Temple–Kato bounds from the top down for a hindered plane rotor

A plane rotor has H = −d²/dθ² + V with V = −(1/20) cos θ − (1/2) cos 3θ, on 2π-periodic functions and in units of its rotational constant. E₀ < E₁ < … are its levels among states even in θ. Starting from a crude lower bound on E₂, enclose E₁ and then E₀.

Bounds are rounded outwards (lower ones down, upper ones up), and energy variances are rounded up. Gaps and percentages come from the rounded numbers as printed.

With c = cos θ ∈ [−1, 1], V = 29c/20 − 2c³.

Without V, level n is n². Since
  V + 11/20 = −2c³ + 29c/20 + 11/20 = (1 − c)[2(c + 1/2)² + 1/20] ≥ 0
min–max gives E₂ ≥ 4 − 11/20 = 69/20 > 10/3.

Write η for a state's mean energy and σ² for its variance. For χ = c + c²/5, (H − 1)χ = −2c⁵/5 − 2c⁴ + 29c³/100 + 41c²/20 − 2/5. Averaging over the normalized measure, ⟨cⁿ⁺²⟩/⟨cⁿ⟩ = (n + 1)/(n + 2) and odd moments vanish, so ⟨c²⟩ = 1/2, ⟨c⁴⟩ = 3/8, ⟨c⁶⟩ = 5/16, ⟨c⁸⟩ = 35/128 and ⟨c¹⁰⟩ = 63/256. Then
  ‖χ‖² = ⟨c⁴/25 + 2c³/5 + c²⟩ = 3/200 + 1/2 = 103/200
  (χ, (H − 1)χ) = ⟨−2c⁷/25 − 4c⁶/5 − 971c⁵/500 + 7c⁴/10 + 41c³/20 − 2c²/25 − 2c/5⟩ = −1/4 + 21/80 − 1/25 = −11/400
  ‖(H − 1)χ‖² = ⟨4c¹⁰/25 + 8c⁹/5 + 471c⁸/125 − 14c⁷/5 − 81159c⁶/10000 + 1509c⁵/1000 + 2321c⁴/400 − 29c³/125 − 41c²/25 + 4/25⟩ = 63/1600 + 3297/3200 − 81159/32000 + 6963/3200 − 41/50 + 4/25 = 1581/32000
so η₁ = 1 + (−11/400)/(103/200) = 195/206 and σ₁² = (1581/32000)/(103/200) − (11/206)² < 0.0931. As (H − E₁)(H − 10/3) ≥ 0, E₁ ≥ 195/206 − 0.0931/(10/3 − 195/206) > 0.907.

Now E₁ ≥ 7/8 serves in Temple's inequality for the lowest level. For ψ = 1, Hψ = 29c/20 − 2c³. With the same moments,
  (ψ, Hψ) = ⟨−2c³ + 29c/20⟩ = 0
  ‖Hψ‖² = ⟨4c⁶ − 29c⁴/5 + 841c²/400⟩ = 5/4 − 87/40 + 841/800 = 101/800
so η = 0 and σ² = 101/800. Thus E₀ ≥ −(101/800)/(7/8) = −101/700 > −0.145.

Since E₀ ≤ 0, also H(H − E₁) ≥ 0, and χ gives Kato's E₁ ≤ 195/206 + 0.0931/(195/206) < 1.045.

So −0.145 ≤ E₀ ≤ 0.000, a gap of 27% of the zero-point energy (0.535). Numerically (uncertified) E₀ ≈ −0.0151. On the same scale the lower bound misses it by 24%, and the upper by 2.8%. The interval 0.907 ≤ E₁ ≤ 1.045, around the numerical 0.9721, is 14% of the numerical spacing. Note that η₁ ≈ 0.9466 lies below E₁, so it is no upper bound.